Anticommutation bounds for the Kitaev model in a field on a trivalent cage of 2 triangles, 2 quadrilaterals, 2 pentagons and 4 hexagons

With Pauli matrices X, Y, Z on 16 sites, H is the sum of
XᵢXⱼ on i–j = 1–14, 2–3, 4–12, 5–6, 7–15, 8–9, 10–11, 13–16
3YᵢYⱼ on i–j = 1–3, 2–6, 4–5, 7–8, 9–10, 11–12, 13–14, 15–16
ZᵢZⱼ on i–j = 1–2, 3–4, 5–9, 6–7, 8–10, 11–16, 12–13, 14–15
−Zᵢ on every site
Bound its lowest eigenvalue E₀.

Bounds, including those on the stars' eigenvalues, are rounded outwards (lower ones down, upper ones up). Percentages come from the printed bounds.

The 40 terms alone give E₀ ≥ −32×1 − 8×3 = −56. If strings P anticommute in pairs, (Σ cP)² = Σ c². Split H into such groups, and add up their minima:
  X₁X₁₄ + 3Y₁Y₃ − Z₁ ≥ −√11
  X₂X₃ + 3Y₂Y₆ + Z₁Z₂ ≥ −√11
  X₄X₁₂ + 3Y₁₁Y₁₂ − Z₁₂ ≥ −√11
  X₅X₆ + 3Y₄Y₅ + Z₅Z₉ ≥ −√11
  X₇X₁₅ + 3Y₁₅Y₁₆ − Z₁₅ ≥ −√11
  X₈X₉ + 3Y₇Y₈ − Z₈ ≥ −√11
  X₁₀X₁₁ + 3Y₉Y₁₀ + Z₈Z₁₀ ≥ −√11
  X₁₃X₁₆ + 3Y₁₃Y₁₄ − Z₁₃ ≥ −√11
  the 16 terms left, one by one, ≥ −16
So E₀ ≥ −8×√11 − 16×1 ≥ −42.533.

Halving some terms between two groups does better:
  0.5X₁X₁₄ + 1.5Y₁Y₃ + Z₁Z₂ ≥ −√3.5
  0.5X₁X₁₄ + 1.5Y₁₃Y₁₄ − Z₁₄ ≥ −√3.5
  0.5X₂X₃ + 1.5Y₁Y₃ − Z₃ ≥ −√3.5
  0.5X₂X₃ + 1.5Y₂Y₆ − Z₂ ≥ −√3.5
  0.5X₄X₁₂ + 1.5Y₄Y₅ + Z₃Z₄ ≥ −√3.5
  0.5X₄X₁₂ + 1.5Y₁₁Y₁₂ − Z₁₂ ≥ −√3.5
  0.5X₅X₆ + 1.5Y₂Y₆ + Z₆Z₇ ≥ −√3.5
  0.5X₅X₆ + 1.5Y₄Y₅ − Z₅ ≥ −√3.5
  0.5X₇X₁₅ + 1.5Y₇Y₈ − Z₇ ≥ −√3.5
  0.5X₇X₁₅ + 1.5Y₁₅Y₁₆ + Z₁₄Z₁₅ ≥ −√3.5
  0.5X₈X₉ + 1.5Y₇Y₈ − Z₈ ≥ −√3.5
  0.5X₈X₉ + 1.5Y₉Y₁₀ − Z₉ ≥ −√3.5
  0.5X₁₀X₁₁ + 1.5Y₉Y₁₀ − Z₁₀ ≥ −√3.5
  0.5X₁₀X₁₁ + 1.5Y₁₁Y₁₂ + Z₁₁Z₁₆ ≥ −√3.5
  0.5X₁₃X₁₆ + 1.5Y₁₃Y₁₄ − Z₁₃ ≥ −√3.5
  0.5X₁₃X₁₆ + 1.5Y₁₅Y₁₆ − Z₁₆ ≥ −√3.5
  the 8 terms left, one by one, ≥ −8
So E₀ ≥ −16×√3.5 − 8×1 ≥ −37.934.

Or split H into stars, each with the field on a site and half of each of its bonds. Their lowest eigenvalues are at least −2.18 for {1…16}, so E₀ ≥ −34.88.

From above, take a stabilizer state with Y₁Y₃ = Y₂Y₆ = Y₄Y₅ = Y₇Y₈ = Y₉Y₁₀ = Y₁₁Y₁₂ = Y₁₃Y₁₄ = Y₁₅Y₁₆ = −1. The other 32 terms average 0, as each anticommutes with one of these (X₁X₁₄ with Y₁Y₃, X₂X₃ with Y₁Y₃, X₄X₁₂ with Y₄Y₅, X₅X₆ with Y₂Y₆, X₇X₁₅ with Y₇Y₈, X₈X₉ with Y₇Y₈, X₁₀X₁₁ with Y₉Y₁₀, X₁₃X₁₆ with Y₁₃Y₁₄, …). So E₀ ≤ −8×3 = −24.

A Lanczos vector on 65,536 states certifies E₀ ≤ −28.27034. Relative to that upper bound, the groups are 34% off, the stars 23% and the stabilizer state 15%. A moment bound minimizes ⟨H⟩ requiring only ⟨O†O⟩ ≥ 0, for O in the span of 1 and:
  the 48 single Paulis (376 moments after symmetry): E₀ ≥ −40.001, 41% off
  the 40 terms, knowing only which anticommute (Lovász): E₀ ≥ −34.872, 23% off
  the terms, with their true products (716 moments, 0.3 s): E₀ ≥ −29.337, 3.8% off

Uncertified means of each type of term:
term | Lovász | last relaxation | a ground state
XX | −0.229 | −0.285 | −0.182
YY | −0.688 | −0.854 | −0.884
ZZ | −0.688 | −0.132 | 0.021
Z | 0.688 | 0.345 | 0.360